Is there a bond in the 4fπu state of Be₂⁷⁺?

An electron in ℝ³ has H = −½Δ − 4/r_A − 4/r_B in atomic units, with A and B fixed R apart. In ξ = (r_A+r_B)/R and η = (r_B−r_A)/R, the level that becomes 4f in the united atom, 4fπu, has axial angular momentum m = 1, no node in ξ and 2 nodes in η. With its energy E(R), does W = E + 16/R have a well, or dip under its limit at infinite R?

Bounds are rounded outwards (lower ones down, upper ones up), with distances after "good to" rounded up. The percentage and the limit on t come from the printed numbers, and are rounded down.

At large R, 4fπu becomes the symmetric pair of n = 3 parabolic states with n₁ = 0, n₂ = 1, at −8/9. There W ≈ −8/9 + 12/R − 9/(2R²) + 9/(4R³) (uncertified), which repels at long range through the charges 4 and 3 of the fragments.

With E = −2p²/R², 2r_Ar_B(H−E) is the sum of X = −∂(ξ²−1)∂ + 1/(ξ²−1) + p²(ξ²−1) − 8Rξ on ξ > 1 and Y = −∂(1−η²)∂ + 1/(1−η²) + p²(1−η²) on |η| < 1. X's lowest eigenvalue α and Y's third β grow with p and cancel at the level, so 4fπu lies above a trial energy exactly when α + β > 0 there. On Laguerre and Legendre series, X and Y are diagonal plus a sum of squares. Dropping the squares beyond a cut gives exact floors under α and β, and zeroing the coefficients beyond it gives ceilings. At R = 9, cuts at N Laguerre and L Legendre terms of the right parity give:
N | L | W ≥ | W ≤ | above −8/9?
2 | 3 | 0.15 | 0.41 | yes
2 | 4 | 0.28 | 0.37 | yes
2 | 5 | 0.35 | 0.37 | yes

By the virial theorem the product RE falls as R grows, with slope −⟨−½Δ⟩. So a floor under E at R keeps W ≥ −8/9 inwards as far as (RE + 16)/(−8/9). From R = 60:
E(60) ≥ −0.957, so RW ≥ 60×(−0.957) + 16 = −41.42, good to 47.
E(47) ≥ −0.977, so RW ≥ 47×(−0.977) + 16 = −29.919, good to 34.
E(34) ≥ −1.02, so RW ≥ 34×(−1.02) + 16 = −18.68, good to 22.
E(22) ≥ −1.08, so RW ≥ 22×(−1.08) + 16 = −7.76, good to 9.
E(9) ≥ −1.42, so RW ≥ 9×(−1.42) + 16 = 3.22, which isn't negative.
These 5 steps (30 ms) prove W ≥ −8/9 for all R ≤ 60. They exclude neither a well above −8/9 nor one beyond 60. The 12/R alone would allow steps of 12/(8/9) ≈ 13.5; the first is 13, and the shortest but the last 12.

At R = 9, E ≤ −1.413 lies at least 0.524 under −8/9, which is at least 29.4% of the repulsion 16/9. Multiplying both charges by t and dividing R by t multiplies E by t² and the repulsion by t³, so 4fπu would dip under its limit for t < 0.294.